A particle in a polyomino of 22 squares

· · A B · · ·
C D E F · · ·
· G H I J K ·
· L M N O P Q
· R · S · · ·
T U · · · · ·
· V · · · · ·

A to V are unit squares. Bound the lowest eigenvalue λ of the continuum −∇² in the lettered region, with ψ = 0 on its walls. How is the kinetic energy shared between the directions?

Bounds, including the ranges in percent, are rounded outwards (lower ones down, upper ones up). Gaps and those ranges come from the printed bounds.

Enlarging the region lowers λ, so the enclosing 7×7 box gives λ ≥ π²(1/49 + 1/49) ≥ 0.4028. Rounding it into a disc of the same area 22 also lowers it (Faber–Krahn), so λ ≥ 2.4048²π/22 ≥ 0.8258. Along a wall-to-wall chord of length ℓ, the kinetic energy is at least π²/ℓ² per unit probability. Summed over the axis-parallel chords through a point, 1/ℓ² is 1/36 + 1/36 = 1/18 in L; 1/36 + 1/25 = 61/900 in G and N; 1/25 + 1/25 = 2/25 in I; 1/36 + 1/16 = 13/144 in D and M; 1/25 + 1/16 = 41/400 in F and H; 1/16 + 1/16 = 1/8 in E; and no less in A, B, C, J, K, O, P, Q, R, S, T, U and V. So λ ≥ π²/18 ≥ 0.5483.

The inscribed 3×3 rectangle DEFGHILMN gives λ ≤ 2π²/9 ≤ 2.194. A better trial state mixes the normalized ground states of three rectangles, each extended by zero: u₁ on DEFGHILMN (3×3, level 2.194), u₂ on GHIJKLMNOP (5×2, level 2.863) and u₃ on ABEFHIMN (2×4, level 3.085). Where they overlap, (∫uᵢuⱼ, ∫∇uᵢ·∇uⱼ) is (0.593, 0.886) for u₁u₂; (0.722, 1.24) for u₁u₃; (0.442, 0.448) for u₂u₃. These are rounded to the safe side, and ψ = 10u₁ + 5u₂ + 4u₃ has ∫ψ² ≥ 275.74 and ∫|∇ψ|² ≤ 546.055, so λ ≤ 1.981.

Hersch's method gives each shared edge its own number p, and adds p∫ψ² over that edge to the energy on one side and −p∫ψ² on the other, which changes nothing in total. Each square then separates into intervals with these Robin coefficients at their ends (∞ at walls), and λ is at least the lowest square's level. The table gives each interval's two coefficients and its ground state, with rounded constants and coordinates measured within the square, and adds up the exact levels, each rounded down.

square | x ends: ground state | y ends: ground state | level ≥
A | (∞, 0.47): sin(1.82x) | (−1.53, ∞): sinh(1.33(1−y)) | 3.323 − 1.769 = 1.554
B | (−0.47, ∞): sin(1.20(1−x)) | (−0.96, ∞): sin(0.345(1−y)) | 1.431 + 0.119 = 1.550
C | (∞, −2.9): sinh(2.88x) | (∞, ∞): sin(πy) | −8.306 + 9.869 = 1.563
D | (2.9, −1): sinh(0.788x + 0.28) | (−0.14, ∞): sin(1.48(1−y)) | −0.622 + 2.179 = 1.557
E | (1, 0.25): cos(1.02x − 0.78) | (−0.32, 1.53): sin(0.713(1−y) + 0.44) | 1.035 + 0.508 = 1.543
F | (−0.25, ∞): sin(1.39(1−x)) | (−0.7, 0.96): sinh(0.616(1−y) + 0.76) | 1.941 − 0.380 = 1.561
G | (∞, −0.69): sin(0.935x) | (0.62, 0.14): cos(0.818y − 0.65) | 0.874 + 0.669 = 1.543
H | (0.69, 0.19): cos(0.879x − 0.67) | (0.52, 0.32): cos(0.881y − 0.53) | 0.772 + 0.776 = 1.548
I | (−0.19, 1.14): sin(0.743(1−x) + 0.58) | (0.4, 0.7): cos(0.995y − 0.38) | 0.551 + 0.990 = 1.541
J | (−1.14, 1.17): sinh(1.14(1−x) + 2.1) | (0.2, ∞): sin(1.69(1−y)) | −1.292 + 2.851 = 1.559
K | (−1.17, ∞): sinh(0.726(1−x)) | (−0.18, ∞): sin(1.45(1−y)) | −0.528 + 2.093 = 1.565
L | (∞, −0.53): sin(1.13x) | (2.88, −0.62): sin(0.518y + 0.18) | 1.284 + 0.268 = 1.552
M | (0.53, −0.17): cos(0.490x − 0.82) | (∞, −0.52): sin(1.14y) | 0.240 + 1.309 = 1.549
N | (0.17, 0.81): cos(0.911x − 0.18) | (2.9, −0.4): sin(0.845y + 0.28) | 0.830 + 0.714 = 1.544
O | (−0.81, 1.23): sinh(0.712(1−x) + 0.66) | (∞, −0.2): sin(1.43y) | −0.508 + 2.050 = 1.542
P | (−1.23, 2.9): sinh(1.12(1−x) + 0.41) | (∞, 0.18): sin(1.68y) | −1.253 + 2.814 = 1.561
Q | (−2.9, ∞): sinh(2.88(1−x)) | (∞, ∞): sin(πy) | −8.306 + 9.869 = 1.563
R | (∞, ∞): sin(πx) | (2.11, −2.88): cosh(2.88y + 0.93) | 9.869 − 8.311 = 1.558
S | (∞, ∞): sin(πx) | (∞, −2.9): sinh(2.88y) | 9.869 − 8.306 = 1.563
T | (∞, −2.9): sinh(2.88x) | (∞, ∞): sin(πy) | −8.306 + 9.869 = 1.563
U | (2.9, ∞): sin(2.44(1−x)) | (2.9, −2.11): sinh(2.10y + 0.92) | 5.962 − 4.410 = 1.552
V | (∞, ∞): sin(πx) | (∞, −2.9): sinh(2.88y) | 9.869 − 8.306 = 1.563

Hence λ ≥ 1.541, set by I. Subdividing tightens this. Each row below uses the optimal p on its grid for the lower bound, and Rayleigh–Ritz with piecewise biquadratic functions for the upper one. Graded parts grow as 1:3:5:… from both ends.

parts per side | numbers p | functions | lower | upper | gap/upper | time
1 | 28 | 57 | 1.547 | 1.684 | 8.1% | 9 ms
2 equal | 144 | 289 | 1.593 | 1.668 | 4.5% | 20 ms
4 equal | 640 | 1281 | 1.626 | 1.662 | 2.2% | 70 ms
8 equal | 2688 | 5377 | 1.643 | 1.659 | 0.96% | 0.3 s
8 graded | 2688 | 5377 | 1.6498 | 1.6577 | 0.48% | 0.3 s
16 graded | 11008 | 22017 | 1.6551 | 1.6575 | 0.14% | 1.6 s

The certificate's 1.541 closes 86% of the gap between Faber–Krahn's 0.8258 and the upper bound 1.6575.

Let T be the ground state's kinetic energy along the x axis. Multiplying that term by t is the same as dividing lengths along the axis by √t, and the new level is at most 1.6575 + (t − 1)T.

t | lower | upper | hence
0.25 | 0.9278 | 0.9300 | T ≤ 0.973
0.64 | 1.3438 | 1.3470 | T ≤ 0.872
0.81 | 1.4966 | 1.5002 | T ≤ 0.847
1.21 | 1.8133 | 1.8175 | T ≥ 0.741
1.44 | 1.9744 | 1.9791 | T ≥ 0.720
4 | 3.3116 | 3.3185 | T ≥ 0.551

With 1.6551 ≤ λ ≤ 1.6575, T is 44% to 52% of λ along x (the best trial state has 47.9%).